# Aronszajn's intermediate Hamiltonians, which keep a few squares of a positive perturbation: one N–H σ bond and one N–N π bond of isodiazene with its N1–H4 bond stretched to 1.20 Å

Isodiazene (H₂N₂, SMILES [NH2+]=[N-], with its heavy atoms numbered from the left), with its N1–H4 bond stretched from 1.06 to 1.20 Å. Bond lengths in Å: N1–N2 1.19. We keep 4 electrons in 4 localized RHF/6-31G orbitals, and freeze the other 12. Filled in the mean field: 1 = σ(N1–H4), 2 = π(N1–N2). Empty: 3 = π*(N1–N2), 4 = σ*(N1–H4). The exchange integrals (pq|pq) listed below are rounded up, to keep the repulsion positive.

H = Σ h_pq E_pq + ½ Σ (pq|rs) (E_pq E_rs − δ_qr E_ps), where E_pq = a†_p↑ a_q↑ + a†_p↓ a_q↓. It is defined by these rounded integrals, in units of 10 millihartree, with h_pq = h_qp and (pq|rs) = (qp|rs) = (rs|pq). Any others are zero.
h11 = −240, h22 = −205, h33 = −139, h44 = −157, h14 = −30, h23 = −29
(11|11) = 69, (11|22) = 48, (11|33) = 38, (11|44) = 62, (22|22) = 57, (22|33) = 51, (22|44) = 45, (33|33) = 63, (33|44) = 37, (44|44) = 61
(12|12) = 4, (13|13) = 2, (14|14) = 17, (23|23) = 14, (24|24) = 2, (34|34) = 2
(11|14) = 6, (11|23) = 12, (22|14) = 13, (22|23) = 8, (33|14) = 9, (33|23) = −7, (44|14) = 2, (44|23) = 9
(12|13) = 2, (12|24) = 2, (12|34) = 2, (13|24) = 1, (13|34) = 1, (14|23) = 5, (24|34) = 1

Proved bounds are rounded outwards, and the gaps between them come from the printed numbers. Means, estimates and other approximate numbers below are rounded one at a time, so a list of them can miss its exact total in the last digit, and one that shows as zero may just be small.

Let E be the lowest energy of 4 electrons in a singlet. The plan is to write H = B + V, where B's spectrum is known and V is positive, and then to keep just enough of V. We use the whole space to decide what to keep. But the proof needs V's action on only a few states, so it also works when there are infinitely many, provided that B has only finitely many levels, and no continuum, below E. Write n1 = E_11, T12 = E_12 + E_21 and so on.

## A trial state

H is small enough to diagonalize numerically, so we use the ground state and its energy to choose a short trial state, allowing up to nine configurations and 30 determinants in all. For an upper bound, mix these configurations, where |2↑↓0⟩ means a†_1↑ a†_1↓ a†_2↑ a†_3↓ acting on the vacuum, and so on:
φ1 = |2200⟩
φ2 = |0202⟩
φ3 = |2020⟩
φ4 = |↑↑↓↓⟩ − 2|↑↓↑↓⟩ + |↑↓↓↑⟩ + |↓↑↑↓⟩ − 2|↓↑↓↑⟩ + |↓↓↑↑⟩
φ5 = |2↑↓0⟩ − |2↓↑0⟩
φ6 = |0022⟩
φ7 = |2002⟩
The determinant |2200⟩ has the energy −2·240 − 2·205 + 69 + 57 + 4·48 − 2·4 = −580. By the Slater–Condon rules, the lower triangle of ⟨φi|H + 580|φj⟩ is
φ1: 0
φ2: 17, 150
φ3: 14, 0, 102
φ4: 30, 18, 18, 1614
φ5: 2, 0, −28, −24, 112
φ6: 0, 14, 17, 30, 0, 256
φ7: 2, 4, 2, −12, 2, 2, 130
Take ψ = 200 φ1 − 22 φ2 − 29 φ3 − 3 φ4 − 11 φ5 + 3 φ6 − 2 φ7. Then ⟨ψ|H + 580|ψ⟩ = −187898 and ⟨ψ|ψ⟩ = 41688, so E ≤ −580 − 187898/41688 ≤ −584.50.

## Choosing the solvable part

Taking V to be the whole repulsion would leave a lowest energy of about −931, which is far too low. So put only the repulsion of the density's fluctuation into V. That is ½ Σ (pq|rs) δE_pq δE_rs, with each δE measured from its mean in φ1, and an exact Cholesky factorization shows that it is a sum of squares. What it leaves of H is
−444 − 52 n1 − 33.5 n2 − 1.5 n3 + 16 n4 + 2.5 T14 + 9 T23
Squaring a_p ± a_q and its adjoint bounds each ±T_pq by n_p + n_q, by 4 − n_p − n_q, and so by 2. Use the first if φ1 has fewer than two electrons in p and q, the second if it has more, and otherwise 2. Putting those squares into V too leaves
B = −467 − 52 n1 − 33.5 n2 − 1.5 n3 + 16 n4

From here on, measure energies from −580, so that the upper bound from ψ is −4.50. With the occupations written in a row, the lowest of B's 20 singlet levels are
−58 for 2200, −26 for 2110, −8.5 for 2101, −7.5 for 1210, 6 for 2020, 10 for 1201, 23.5 for 2011
Each square that we keep will have rank one, so adding it to B can lift only one level past a given energy. So a tight bound needs a square for each level of B below E. If no level lies between E and the energy of ψ, that is four squares.

## Keeping one square

Since V = H − B is positive, the Cauchy–Schwarz inequality gives V ≥ V|ψ⟩⟨ψ|V/⟨ψ|V|ψ⟩. More generally, for several states u,
V ≥ Σ V|u_j⟩ (S⁻¹)_jk ⟨u_k|V, with S_jk = ⟨u_j|V|u_k⟩,
because the difference is (1 − R)† V (1 − R), for R = Σ |u_j⟩ (S⁻¹)_jk ⟨u_k|V. Call B plus the right-hand side H′. It acts on each u just as H does, so it is best to start with a good trial state.
For the normalized ψ, V has a mean of about 50.1, and Vψ has a length of about 53.4, with 96% of its weight on 2200 and 2.7% on 0202, leaving out any smaller parts.

The lowest levels of H′ are now about −26.09, −8.50 and −7.50. In its lowest state, the part of V that has been left out has a mean of about 82.03.

## The second square

Let w be the lowest state of H′, normalized, and V′ the part of V that is left out. Adding a state χ to the u raises the energy of w by ⟨χ|V′|w⟩²/⟨χ|V′|χ⟩, but the lowest level can't rise past the present second one. For each new square, we evaluate that formula for every configuration of up to six determinants that the u don't already span. The leading candidates are those in the top three, either by that formula or by their weight in w. Here are the leading candidates out of 20 configurations, with computed values.

|2200⟩: weight 0.007 in w, raises its energy by 3.85, new lowest level −24.80
|2↑↓0⟩ − |2↓↑0⟩: weight 0.993 in w, raises its energy by 82.02, new lowest level −8.50
|2020⟩: weight 0.000 in w, raises its energy by 3.70, new lowest level −25.20
|0202⟩: weight 0.000 in w, raises its energy by 0.01, new lowest level −26.09

Take χ1 = |2↑↓0⟩ − |2↓↑0⟩. For the normalized χ1, V has a mean of about 82.0, and Vχ1 has a length of about 87.1, with 89% of its weight on 2110, 5.2% on 2020 and 3.8% on 0112, leaving out any smaller parts.

The lowest levels of H′ are now about −8.50, −7.50 and −4.61. In its lowest state, the part of V that has been left out has a mean of about 61.50.

## The third square

|2200⟩: weight 0.000 in w, raises its energy by 0.00, new lowest level −8.50
|2↑0↓⟩ − |2↓0↑⟩: weight 1.000 in w, raises its energy by 61.50, new lowest level −7.50
|2020⟩: weight 0.000 in w, raises its energy by 0.00, new lowest level −8.50
|20↑↓⟩ − |20↓↑⟩: weight 0.000 in w, raises its energy by 0.13, new lowest level −8.46
|↑↓02⟩ − |↓↑02⟩: weight 0.000 in w, raises its energy by 2.43, new lowest level −7.53

Take χ2 = |2↑0↓⟩ − |2↓0↑⟩. For the normalized χ2, V has a mean of about 61.5, and Vχ2 has a length of about 63.1, with 95% of its weight on 2101 and 4.2% on 1102, leaving out any smaller parts.

The lowest levels of H′ are now about −7.50, −4.61 and 3.30. In its lowest state, the part of V that has been left out has a mean of about 75.50.

## The fourth square

|2200⟩: weight 0.000 in w, raises its energy by 0.00, new lowest level −7.50
|2020⟩: weight 0.000 in w, raises its energy by 0.00, new lowest level −7.50
|↑2↓0⟩ − |↓2↑0⟩: weight 1.000 in w, raises its energy by 75.50, new lowest level −4.61
|↑↓20⟩ − |↓↑20⟩: weight 0.000 in w, raises its energy by 3.65, new lowest level −6.69
|02↑↓⟩ − |02↓↑⟩: weight 0.000 in w, raises its energy by 0.19, new lowest level −7.42

Take χ3 = |↑2↓0⟩ − |↓2↑0⟩. For the normalized χ3, V has a mean of about 75.5, and Vχ3 has a length of about 78.3, with 93% of its weight on 1210 and 6.5% on 1120, leaving out any smaller parts.

The lowest levels of H′ are now about −4.61, 3.30 and 9.71. In its lowest state, the part of V that has been left out has a mean of about 0.24.
The lowest level is now within about 12% of the upper bound, which is our rule for stopping.

## Proving the bound

Completing squares in two different orders shows that the number of levels of H′ below L is the number of levels of B below L, less the number of negative eigenvalues of the Weinstein–Aronszajn matrix
W_jk = S_jk + ⟨u_j|V (B − L)⁻¹ V|u_k⟩.
Take L = −4.61, which has four levels of B below it. With the states as written, and not normalized, the lower triangle of W is about
ψ: −184
χ1: 176, −373
χ2: 0, 0, −1815
χ3: 0, 0, −2.70, −3765
Gaussian elimination in exact arithmetic, on the unrounded matrix, gives pivots of about −184, −206, −1815 and −3765, of which four are negative. So H′ has no level below L, and E ≥ −580 − 4.61 = −584.61.

## Result

So −584.61 ≤ E ≤ −584.50 is proved for this Hamiltonian. The window is 0.11 wide (about 1.1 millihartree), against the 4.5 by which the upper bound lies below the mean-field determinant. Diagonalizing in floating point gives E ≈ −584.54, which isn't part of the proof.

# The same method for 4 electrons in 4 orbitals of isodiazene with its N1–H4 bond stretched to 1.70 Å

Isodiazene (H₂N₂, SMILES [NH2+]=[N-], with its heavy atoms numbered from the left), with its N1–H4 bond stretched from 1.06 to 1.70 Å. Bond lengths in Å: N1–N2 1.19. We keep 4 electrons in 4 localized RHF/6-31G orbitals, and freeze the other 12. Filled in the mean field: 1 = σ(N1–H4), 2 = π(N1–N2). Empty: 3 = π*(N1–N2), 4 = σ*(N2–N1–H4). The exchange integrals (pq|pq) listed below are rounded up, to keep the repulsion positive.

H = Σ h_pq E_pq + ½ Σ (pq|rs) (E_pq E_rs − δ_qr E_ps), where E_pq = a†_p↑ a_q↑ + a†_p↓ a_q↓. It is defined by these rounded integrals, in units of 10 millihartree, with h_pq = h_qp and (pq|rs) = (qp|rs) = (rs|pq). Any others are zero.
h11 = −187, h22 = −195, h33 = −140, h44 = −146, h14 = −30, h23 = −24
(11|11) = 50, (11|22) = 42, (11|33) = 35, (11|44) = 47, (22|22) = 56, (22|33) = 52, (22|44) = 41, (33|33) = 62, (33|44) = 39, (44|44) = 50
(12|12) = 2, (13|13) = 1, (14|14) = 15, (23|23) = 16, (24|24) = 2, (34|34) = 2
(11|14) = 5, (11|23) = 9, (22|14) = 13, (22|23) = 7, (33|14) = 10, (33|23) = −6, (44|14) = 2, (44|23) = 6
(12|13) = 1, (12|24) = 1, (12|34) = 1, (13|24) = 1, (13|34) = 1, (14|23) = 5, (24|34) = 1

Let E be the lowest energy of 4 electrons in a singlet.

## A trial state

H is small enough to diagonalize numerically, so we use the ground state and its energy to choose a short trial state, allowing up to nine configurations and 30 determinants in all. For an upper bound, mix these configurations, where |2↑↓0⟩ means a†_1↑ a†_1↓ a†_2↑ a†_3↓ acting on the vacuum, and so on:
φ1 = |2200⟩
φ2 = |0202⟩
φ3 = |2020⟩
φ4 = |↑↑↓↓⟩ − 2|↑↓↑↓⟩ + |↑↓↓↑⟩ + |↓↑↑↓⟩ − 2|↓↑↓↑⟩ + |↓↓↑↑⟩
φ5 = |2↑↓0⟩ − |2↓↑0⟩
φ6 = |0022⟩
φ7 = |↑02↓⟩ − |↓02↑⟩
The determinant |2200⟩ has the energy −2·187 − 2·195 + 50 + 56 + 4·42 − 2·2 = −494. By the Slater–Condon rules, the lower triangle of ⟨φi|H + 494|φj⟩ is
φ1: 0
φ2: 15, 78
φ3: 16, 0, 90
φ4: 30, 24, 24, 1158
φ5: 0, 0, −26, −18, 108
φ6: 0, 16, 15, 30, 0, 186
φ7: 0, 0, −12, −96, 18, −18, 300
Take ψ = 100 φ1 − 18 φ2 − 18 φ3 − 2 φ4 − 4 φ5 + 3 φ6 − φ7. Then ⟨ψ|H + 494|ψ⟩ = −65682 and ⟨ψ|ψ⟩ = 10739, so E ≤ −494 − 65682/10739 ≤ −500.11.

## Choosing the solvable part

Taking V to be the whole repulsion would leave a lowest energy of about −814, which is far too low. So put only the repulsion of the density's fluctuation into V. That is ½ Σ (pq|rs) δE_pq δE_rs, with each δE measured from its mean in φ1, and an exact Cholesky factorization shows that it is a sum of squares. What it leaves of H is
−380 − 37 n1 − 37 n2 − 6.5 n3 − 4.5 n4 + 1.5 T14 + 6.5 T23
Squaring a_p ± a_q and its adjoint bounds each ±T_pq by n_p + n_q, by 4 − n_p − n_q, and so by 2. Use the first if φ1 has fewer than two electrons in p and q, the second if it has more, and otherwise 2. Putting those squares into V too leaves
B = −396 − 37 n1 − 37 n2 − 6.5 n3 − 4.5 n4

From here on, measure energies from −494, so that the upper bound from ψ is −6.11. With the occupations written in a row, the lowest of B's 20 singlet levels are
−50 for 2200, −19.5 for 2110, −19.5 for 1210, −17.5 for 2101, −17.5 for 1201, 11 for 2020, 11 for 1120, 11 for 0220
Each square that we keep will have rank one, so adding it to B can lift only one level past a given energy. So a tight bound needs a square for each level of B below E. If no level lies between E and the energy of ψ, that is five squares.

## Keeping one square

For the normalized ψ, V has a mean of about 39.6, and Vψ has a length of about 42.7, with 98% of its weight on 2200, leaving out any smaller parts.

The lowest levels of H′ are now about −19.53, −19.50 and −17.51. In its lowest state, the part of V that has been left out has a mean of about 73.40.

## The second square

Here are the leading candidates out of 20 configurations, with computed values.

|2200⟩: weight 0.003 in w, raises its energy by 0.17, new lowest level −19.50
|2↑↓0⟩ − |2↓↑0⟩: weight 0.997 in w, raises its energy by 73.39, new lowest level −19.50
|2020⟩: weight 0.000 in w, raises its energy by 4.06, new lowest level −19.50
|↑20↓⟩ − |↓20↑⟩: weight 0.000 in w, raises its energy by 1.09, new lowest level −19.50
|0↑↓2⟩ − |0↓↑2⟩: weight 0.000 in w, raises its energy by 2.33, new lowest level −19.50

Take χ1 = |2↑↓0⟩ − |2↓↑0⟩. For the normalized χ1, V has a mean of about 73.5, and Vχ1 has a length of about 78.4, with 88% of its weight on 2110, 5.5% on 2020 and 3.7% on 0112, leaving out any smaller parts.

The lowest levels of H′ are now about −19.50, −17.54 and −17.50. In its lowest state, the part of V that has been left out has a mean of about 58.50.

## The third square

|2200⟩: weight 0.000 in w, raises its energy by 0.00, new lowest level −19.50
|2↑0↓⟩ − |2↓0↑⟩: weight 0.000 in w, raises its energy by 0.02, new lowest level −19.50
|↑2↓0⟩ − |↓2↑0⟩: weight 1.000 in w, raises its energy by 58.50, new lowest level −17.54
|↑↓20⟩ − |↓↑20⟩: weight 0.000 in w, raises its energy by 3.05, new lowest level −18.71
|02↑↓⟩ − |02↓↑⟩: weight 0.000 in w, raises its energy by 0.51, new lowest level −19.34

Take χ2 = |↑2↓0⟩ − |↓2↑0⟩. For the normalized χ2, V has a mean of about 58.5, and Vχ2 has a length of about 61.1, with 92% of its weight on 1210 and 6.9% on 1120, leaving out any smaller parts.

The lowest levels of H′ are now about −17.54, −17.50 and −6.22. In its lowest state, the part of V that has been left out has a mean of about 66.31.

## The fourth square

|2200⟩: weight 0.001 in w, raises its energy by 0.05, new lowest level −17.52
|↑20↓⟩ − |↓20↑⟩: weight 0.983 in w, raises its energy by 66.31, new lowest level −17.50
|↑02↓⟩ − |↓02↑⟩: weight 0.000 in w, raises its energy by 2.10, new lowest level −17.50
|0202⟩: weight 0.000 in w, raises its energy by 0.31, new lowest level −17.50
|0↑↓2⟩ − |0↓↑2⟩: weight 0.000 in w, raises its energy by 0.56, new lowest level −17.50

Take χ3 = |↑20↓⟩ − |↓20↑⟩. For the normalized χ3, V has a mean of about 68.5, and Vχ3 has a length of about 71.8, with 91% of its weight on 1201, 5.0% on 1021, 1.6% on 2110 and 1.6% on 0112, leaving out any smaller parts.

The lowest levels of H′ are now about −17.50, −6.23 and 7.00. In its lowest state, the part of V that has been left out has a mean of about 50.47.

## The fifth square

|2↑0↓⟩ − |2↓0↑⟩: weight 1.000 in w, raises its energy by 50.47, new lowest level −6.23
|↑↓20⟩ − |↓↑20⟩: weight 0.000 in w, raises its energy by 0.02, new lowest level −17.50
|↑↓02⟩ − |↓↑02⟩: weight 0.000 in w, raises its energy by 2.49, new lowest level −16.63
|↑0↓2⟩ − |↓0↑2⟩: weight 0.000 in w, raises its energy by 0.13, new lowest level −17.44
|02↑↓⟩ − |02↓↑⟩: weight 0.000 in w, raises its energy by 0.02, new lowest level −17.50

Take χ4 = |2↑0↓⟩ − |2↓0↑⟩. For the normalized χ4, V has a mean of about 50.5, and Vχ4 has a length of about 52.0, with 94% of its weight on 2101 and 5.3% on 1102, leaving out any smaller parts.

The lowest levels of H′ are now about −6.23, 6.88 and 8.28. In its lowest state, the part of V that has been left out has a mean of about 0.43.
The lowest level is now within about 12% of the upper bound, which is our rule for stopping.

## Proving the bound

Take L = −6.24, which has five levels of B below it. With the states as written, and not normalized, the lower triangle of W is about
ψ: −189
χ1: −1.67, −629
χ2: 0, 0, −365
χ3: −240, −179, 0, −691
χ4: 0, 0, −19.8, 0, −338
Gaussian elimination in exact arithmetic, on the unrounded matrix, gives pivots of about −189, −629, −365, −337 and −337, of which five are negative. So H′ has no level below L, and E ≥ −494 − 6.24 = −500.24.

## Result

So −500.24 ≤ E ≤ −500.11 is proved for this Hamiltonian. The window is 0.13 wide (about 1.3 millihartree), against the 6.11 by which the upper bound lies below the mean-field determinant. Diagonalizing in floating point gives E ≈ −500.14, which isn't part of the proof.

# The same method for 4 electrons in 4 orbitals of isodiazene with its N1–H4 bond stretched to 2.45 Å

Isodiazene (H₂N₂, SMILES [NH2+]=[N-], with its heavy atoms numbered from the left), with its N1–H4 bond stretched from 1.06 to 2.45 Å. Bond lengths in Å: N1–N2 1.19; N1–H3 1.06. We keep 4 electrons in 4 localized RHF/6-31G orbitals, and freeze the other 12. Filled in the mean field: 1 = σ(H3–N1–H4), 2 = π(N1–N2). Empty: 3 = π*(N1–N2), 4 = σ*(N2–N1–H4). The exchange integrals (pq|pq) listed below are rounded up, to keep the repulsion positive.

H = Σ h_pq E_pq + ½ Σ (pq|rs) (E_pq E_rs − δ_qr E_ps), where E_pq = a†_p↑ a_q↑ + a†_p↓ a_q↓. It is defined by these rounded integrals, in units of 10 millihartree, with h_pq = h_qp and (pq|rs) = (qp|rs) = (rs|pq). Any others are zero.
h11 = −214, h22 = −200, h33 = −154, h44 = −138, h14 = −27, h23 = −25
(11|11) = 56, (11|22) = 44, (11|33) = 40, (11|44) = 37, (22|22) = 55, (22|33) = 54, (22|44) = 39, (33|33) = 60, (33|44) = 41, (44|44) = 43
(12|12) = 2, (13|13) = 2, (14|14) = 8, (23|23) = 17, (24|24) = 2, (34|34) = 2
(11|14) = 11, (11|23) = 11, (22|14) = 9, (22|23) = 5, (33|14) = 6, (33|23) = −4, (44|14) = 1, (44|23) = 1
(12|13) = 1, (12|34) = 1, (13|24) = 1, (14|23) = 5

Let E be the lowest energy of 4 electrons in a singlet.

## A trial state

H is small enough to diagonalize numerically, so we use the ground state and its energy to choose a short trial state, allowing up to nine configurations and 30 determinants in all. For an upper bound, mix these configurations, where |↑20↓⟩ means a†_1↑ a†_2↑ a†_2↓ a†_4↓ acting on the vacuum, and so on:
φ1 = |2200⟩
φ2 = |2020⟩
φ3 = |0202⟩
φ4 = |↑↑↓↓⟩ − 2|↑↓↑↓⟩ + |↑↓↓↑⟩ + |↓↑↑↓⟩ − 2|↓↑↓↑⟩ + |↓↓↑↑⟩
φ5 = |↑20↓⟩ − |↓20↑⟩
φ6 = |2↑↓0⟩ − |2↓↑0⟩
φ7 = |0022⟩
φ8 = |2002⟩
φ9 = |0220⟩
The determinant |2200⟩ has the energy −2·214 − 2·200 + 56 + 55 + 4·44 − 2·2 = −545. By the Slater–Condon rules, the lower triangle of ⟨φi|H + 545|φj⟩ is
φ1: 0
φ2: 17, 81
φ3: 8, 0, 119
φ4: 30, 24, 24, 1254
φ5: 4, 0, −16, −54, 110
φ6: 2, −16, 0, −6, 18, 108
φ7: 0, 8, 17, 30, 0, 0, 224
φ8: 2, 2, 2, −6, 0, 0, 2, 72
φ9: 2, 2, 2, −6, 0, −2, 2, 0, 134
Take ψ = 200 φ1 − 40 φ2 − 14 φ3 − 4 φ4 − 9 φ5 − 8 φ6 + 3 φ7 − 4 φ8 − 2 φ9. Then ⟨ψ|H + 545|ψ⟩ = −206666 and ⟨ψ|ψ⟩ = 42307, so E ≤ −545 − 206666/42307 ≤ −549.88.

## Choosing the solvable part

Taking V to be the whole repulsion would leave a lowest energy of about −867, which is far too low. So put only the repulsion of the density's fluctuation into V. That is ½ Σ (pq|rs) δE_pq δE_rs, with each δE measured from its mean in φ1, and an exact Cholesky factorization shows that it is a sum of squares. What it leaves of H is
−398 − 48 n1 − 40 n2 − 6.5 n3 − 13.5 n4 + 7 T14 + 6 T23
Squaring a_p ± a_q and its adjoint bounds each ±T_pq by n_p + n_q, by 4 − n_p − n_q, and so by 2. Use the first if φ1 has fewer than two electrons in p and q, the second if it has more, and otherwise 2. Putting those squares into V too leaves
B = −424 − 48 n1 − 40 n2 − 6.5 n3 − 13.5 n4

From here on, measure energies from −545, so that the upper bound from ψ is −4.88. With the occupations written in a row, the lowest of B's 20 singlet levels are
−55 for 2200, −28.5 for 2101, −21.5 for 2110, −20.5 for 1201, −13.5 for 1210, −2 for 2002, 5 for 2011, 6 for 1102
Each square that we keep will have rank one, so adding it to B can lift only one level past a given energy. So a tight bound needs a square for each level of B below E. If no level lies between E and the energy of ψ, that is five squares.

## Keeping one square

For the normalized ψ, V has a mean of about 46.7, and Vψ has a length of about 48.9, with 99% of its weight on 2200, leaving out any smaller parts.

The lowest levels of H′ are now about −28.50, −21.55 and −20.54. In its lowest state, the part of V that has been left out has a mean of about 56.50.

## The second square

Here are the leading candidates out of 20 configurations, with computed values.

|2200⟩: weight 0.000 in w, raises its energy by 0.00, new lowest level −28.50
|2↑↓0⟩ − |2↓↑0⟩: weight 0.000 in w, raises its energy by 0.00, new lowest level −28.50
|2↑0↓⟩ − |2↓0↑⟩: weight 1.000 in w, raises its energy by 56.50, new lowest level −21.55
|20↑↓⟩ − |20↓↑⟩: weight 0.000 in w, raises its energy by 0.14, new lowest level −28.45
|↑↓02⟩ − |↓↑02⟩: weight 0.000 in w, raises its energy by 0.45, new lowest level −28.37

Take χ1 = |2↑0↓⟩ − |2↓0↑⟩. For the normalized χ1, V has a mean of about 56.5, and Vχ1 has a length of about 57.0, with 98% of its weight on 2101, leaving out any smaller parts.

The lowest levels of H′ are now about −21.55, −20.54 and −13.51. In its lowest state, the part of V that has been left out has a mean of about 76.29.

## The third square

|2200⟩: weight 0.004 in w, raises its energy by 1.94, new lowest level −21.30
|2↑↓0⟩ − |2↓↑0⟩: weight 0.994 in w, raises its energy by 76.15, new lowest level −20.54
|↑20↓⟩ − |↓20↑⟩: weight 0.002 in w, raises its energy by 1.96, new lowest level −21.52

Take χ2 = |2↑↓0⟩ − |2↓↑0⟩. For the normalized χ2, V has a mean of about 75.5, and Vχ2 has a length of about 77.8, with 94% of its weight on 2110 and 2.1% on 2020, leaving out any smaller parts.

The lowest levels of H′ are now about −20.54, −13.51 and −4.94. In its lowest state, the part of V that has been left out has a mean of about 73.52.

## The fourth square

|2200⟩: weight 0.003 in w, raises its energy by 3.17, new lowest level −19.62
|2020⟩: weight 0.000 in w, raises its energy by 0.05, new lowest level −20.53
|↑20↓⟩ − |↓20↑⟩: weight 0.983 in w, raises its energy by 73.52, new lowest level −13.51
|↑02↓⟩ − |↓02↑⟩: weight 0.000 in w, raises its energy by 2.48, new lowest level −19.64

Take χ3 = |↑20↓⟩ − |↓20↑⟩. For the normalized χ3, V has a mean of about 75.5, and Vχ3 has a length of about 80.2, with 89% of its weight on 1201, 4.5% on 1021, 2.3% on 1111 and 2.0% on 0202, leaving out any smaller parts.

The lowest levels of H′ are now about −13.51, −4.94 and −1.99. In its lowest state, the part of V that has been left out has a mean of about 64.44.

## The fifth square

|20↑↓⟩ − |20↓↑⟩: weight 0.000 in w, raises its energy by 0.00, new lowest level −13.51
|↑2↓0⟩ − |↓2↑0⟩: weight 0.999 in w, raises its energy by 64.44, new lowest level −4.94
|↑↓20⟩ − |↓↑20⟩: weight 0.000 in w, raises its energy by 2.88, new lowest level −12.66
|↑↓02⟩ − |↓↑02⟩: weight 0.000 in w, raises its energy by 0.00, new lowest level −13.51
|02↑↓⟩ − |02↓↑⟩: weight 0.000 in w, raises its energy by 0.09, new lowest level −13.48

Take χ4 = |↑2↓0⟩ − |↓2↑0⟩. For the normalized χ4, V has a mean of about 64.5, and Vχ4 has a length of about 66.4, with 94% of its weight on 1210 and 5.1% on 1120, leaving out any smaller parts.

The lowest levels of H′ are now about −4.94, −1.99 and 4.46. In its lowest state, the part of V that has been left out has a mean of about 0.20.
The lowest level is now within about 12% of the upper bound, which is our rule for stopping.

## Proving the bound

Take L = −4.95, which has five levels of B below it. With the states as written, and not normalized, the lower triangle of W is about
ψ: −504
χ1: 0, −149
χ2: 222, 0, −527
χ3: 24.2, 0, −141, −548
χ4: 0, −18.1, 0, 0, −825
Gaussian elimination in exact arithmetic, on the unrounded matrix, gives pivots of about −504, −149, −430, −507 and −823, of which five are negative. So H′ has no level below L, and E ≥ −545 − 4.95 = −549.95.

## Result

So −549.95 ≤ E ≤ −549.88 is proved for this Hamiltonian. The window is 0.07 wide (about 0.70 millihartree), against the 4.88 by which the upper bound lies below the mean-field determinant. Diagonalizing in floating point gives E ≈ −549.90, which isn't part of the proof.